A quantum dot of 21 unit cubes in four layers

Layer 1:
· · · · ·
· · · · ·
· A B C ·
D E F G ·
· · H · ·

Layer 2:
· · · I ·
· · J K ·
· L M N O
· · P Q ·
· · R · ·

Layer 3:
· · · · ·
· · · · ·
· · · · ·
· · S T ·
· · · · ·

Layer 4:
· · · · ·
· · · · ·
· · · · ·
· · · U ·
· · · · ·

Layers are stacked along z, with x to the right and y up the page. Bound the lowest eigenvalue λ of the continuum −∇² in the union of A to U, with ψ = 0 on its surface. How is the kinetic energy shared between the directions?

Bounds, including the ranges in percent, are rounded outwards (lower ones down, upper ones up). Gaps and those ranges come from the printed bounds.

Enlarging the dot lowers λ, so the enclosing 5×5×4 box gives λ ≥ π²(1/25 + 1/25 + 1/16) ≥ 1.406. The ball of the same volume 21, with a radius just under 1.7115, lies lower too (Faber–Krahn), so λ ≥ π²/1.7115² ≥ 3.369. Along a wall-to-wall chord of length ℓ, the kinetic energy is at least π²/ℓ² per unit probability. Summed over the axis-parallel chords through a point, 1/ℓ² is 1/16 + 1/9 + 1/9 = 41/144 in F; 1/16 + 1/16 + 1/4 = 3/8 in G, M, N and Q; 1/16 + 1/9 + 1/4 = 61/144 in P; 1/9 + 1/9 + 1/4 = 17/36 in B; 1/9 + 1/4 + 1/4 = 11/18 in A and C; 1/16 + 1/4 + 1 = 21/16 in E, J, K, L, R and T; and no less in D, H, I, O, S and U. So λ ≥ 41π²/144 ≥ 2.810.

A plane section, which costs at least its own lowest level (certified separately), can replace two of the chords. Each cube then pays for its section and for the chord normal to it.

normal | sections and their lower bounds | a cheapest cube | λ ≥
x | BFHJMPRS 3.20; CGIKNQTU 4.47; AEL 9.58; D, O 19.73 | F: 3.20 + π²/16 | 3.81
y | DEFGPQSTU 3.41; ABCLMNO 3.49; HR, JK 12.33; I 19.73 | P: 3.41 + π²/16 | 4.02
z | IJKLMNOPQR 2.92; ABCDEFGH 3.20; ST 12.33; U 19.73 | Q: 2.92 + π²/16 | 3.53

The inscribed 2×2×2 box BCFGMNPQ gives λ ≤ 3π²/4 ≤ 7.403. A better trial state mixes the normalized ground states of four boxes, each extended by zero: u₁ on BCFGMNPQ (2×2×2, level 7.403), u₂ on ABCEFG (3×2×1, level 13.44), u₃ on BFHMPR (1×3×2, level 13.44) and u₄ on FGPQST (2×1×3, level 13.44). Where they overlap, (∫uᵢuⱼ, ∫∇uᵢ·∇uⱼ) is (0.486, 2.94) for u₁u₂, u₁u₃ and u₁u₄; (0.348, 1.63) for u₂u₃ and u₃u₄; (0.174, 0.812) for u₂u₄. These are rounded to the safe side, and ψ = 10u₁ + u₂ + u₃ + u₄ has ∫ψ² ≥ 133.9 and ∫|∇ψ|² ≤ 965.164, so λ ≤ 7.209.

Hersch's method gives each shared face its own number p, and adds p∫ψ² over that face to the energy on one side and −p∫ψ² on the other, which changes nothing in total. Each cube then separates into intervals with these Robin coefficients at their ends (∞ at walls), and λ is at least the lowest cube's level. The table gives each interval's two coefficients and its ground state, with rounded constants and coordinates measured within the cube, and adds up the exact levels, each rounded down.

cube | x ends: ground state | y | z | level ≥
A | (∞, −1.4): sinh(1.14x) | (0.6, ∞): sin(1.88(1−y)) | (∞, 0.6): sin(1.88z) | −1.31 + 3.53 + 3.53 = 5.75
B | (1.4, 0.1): cos(1.03x − 0.94) | (0.1, ∞): sin(1.63(1−y)) | (∞, −0.2): sin(1.43z) | 1.06 + 2.66 + 2.05 = 5.77
C | (−0.1, ∞): sin(1.50(1−x)) | (0.1, ∞): sin(1.63(1−y)) | (∞, −0.7): sin(0.921z) | 2.26 + 2.66 + 0.84 = 5.76
D | (∞, −3.7): sinh(3.70x) | (∞, ∞): sin(πy) | (∞, ∞): sin(πz) | −13.66 + 9.86 + 9.86 = 6.06
E | (3.7, −2.3): sinh(2.29x + 0.72) | (∞, −0.6): sin(1.05y) | (∞, ∞): sin(πz) | −5.24 + 1.10 + 9.86 = 5.72
F | (2.3, 0.5): sin(1.38x + 0.54) | (2.5, −0.1): sin(1.07y + 0.41) | (∞, 0.1): sin(1.63z) | 1.90 + 1.15 + 2.66 = 5.71
G | (−0.5, ∞): sin(1.17(1−x)) | (∞, −0.1): sin(1.50y) | (∞, −0.1): sin(1.50z) | 1.35 + 2.26 + 2.26 = 5.87
H | (∞, ∞): sin(πx) | (∞, −2.5): sinh(2.46y) | (∞, −0.1): sin(1.50z) | 9.86 − 6.08 + 2.26 = 6.04
I | (∞, ∞): sin(πx) | (−3.7, ∞): sinh(3.70(1−y)) | (∞, ∞): sin(πz) | 9.86 − 13.66 + 9.86 = 6.06
J | (∞, 0.3): sin(1.74x) | (−2.7, ∞): sinh(2.67(1−y)) | (∞, ∞): sin(πz) | 3.03 − 7.16 + 9.86 = 5.73
K | (−0.3, ∞): sin(1.35(1−x)) | (−2.4, 3.7): sinh(2.39(1−y) + 0.77) | (∞, ∞): sin(πz) | 1.82 − 5.72 + 9.86 = 5.96
L | (∞, −2.3): sinh(2.25x) | (∞, ∞): sin(πy) | (−0.6, ∞): sin(1.05(1−z)) | −5.06 + 9.86 + 1.10 = 5.90
M | (2.3, 0.2): sin(1.24x + 0.49) | (0, 2.7): cos(1.16y) | (0.2, ∞): sin(1.69(1−z)) | 1.53 + 1.35 + 2.85 = 5.73
N | (−0.2, 3.7): sin(1.10(1−x) + 0.29) | (−0.2, 2.4): sin(0.982(1−y) + 0.39) | (0.7, ∞): sin(1.92(1−z)) | 1.21 + 0.96 + 3.68 = 5.85
O | (−3.7, ∞): sinh(3.70(1−x)) | (∞, ∞): sin(πy) | (∞, ∞): sin(πz) | −13.66 + 9.86 + 9.86 = 6.06
P | (∞, 0.4): sin(1.79x) | (2.6, 0): cos(1.15(1−y)) | (−0.1, 2.6): sin(1.08(1−z) + 0.39) | 3.20 + 1.33 + 1.17 = 5.70
Q | (−0.4, ∞): sin(1.26(1−x)) | (∞, 0.2): sin(1.69y) | (0.1, 2.5): sin(1.20(1−z) + 0.45) | 1.59 + 2.85 + 1.45 = 5.89
R | (∞, ∞): sin(πx) | (∞, −2.6): sinh(2.57y) | (0.1, ∞): sin(1.63(1−z)) | 9.86 − 6.61 + 2.66 = 5.91
S | (∞, 0.1): sin(1.63x) | (∞, ∞): sin(πy) | (−2.6, ∞): sinh(2.57(1−z)) | 2.66 + 9.86 − 6.61 = 5.91
T | (−0.1, ∞): sin(1.50(1−x)) | (∞, ∞): sin(πy) | (−2.5, 3.7): sinh(2.49(1−z) + 0.82) | 2.26 + 9.86 − 6.22 = 5.90
U | (∞, ∞): sin(πx) | (∞, ∞): sin(πy) | (−3.7, ∞): sinh(3.70(1−z)) | 9.86 + 9.86 − 13.66 = 6.06

Hence λ ≥ 5.70, set by P, which beats the planes' 4.02. Subdividing tightens this. Each row below uses the optimal p on its grid for the lower bound, and Rayleigh–Ritz with piecewise triquadratic functions for the upper one. Graded parts grow as 1:3:5 from both ends.

parts per side | numbers p | functions | lower | upper | gap/upper | time
1 | 30 | 63 | 5.79 | 6.45 | 10% | 10 ms
2 equal | 372 | 871 | 5.94 | 6.33 | 6.2% | 60 ms
4 equal | 3504 | 8751 | 6.10 | 6.29 | 3.0% | 0.8 s
4 graded | 3504 | 8751 | 6.14 | 6.28 | 2.2% | 0.9 s
6 graded | 12420 | 31703 | 6.201 | 6.264 | 1.0% | 7.3 s

Let T be the ground state's kinetic energy along one axis. Multiplying that term by t is the same as dividing lengths along the axis by √t, and the new level is at most 6.264 + (t − 1)T.

axis | t | lower | upper | hence
x | 0.64 | 5.43 | 5.54 | T ≤ 2.32
x | 1.44 | 6.91 | 7.07 | T ≥ 1.46
y | 0.64 | 5.40 | 5.51 | T ≤ 2.40
y | 1.44 | 6.95 | 7.10 | T ≥ 1.55
z | 0.64 | 5.25 | 5.38 | T ≤ 2.82
z | 1.44 | 7.13 | 7.27 | T ≥ 1.96

With 6.201 ≤ λ ≤ 6.264, T is 23% to 38% of λ along x (the best trial state has 30.4%), 24% to 39% of λ along y (the best trial state has 31.8%) and 31% to 46% of λ along z (the best trial state has 37.8%).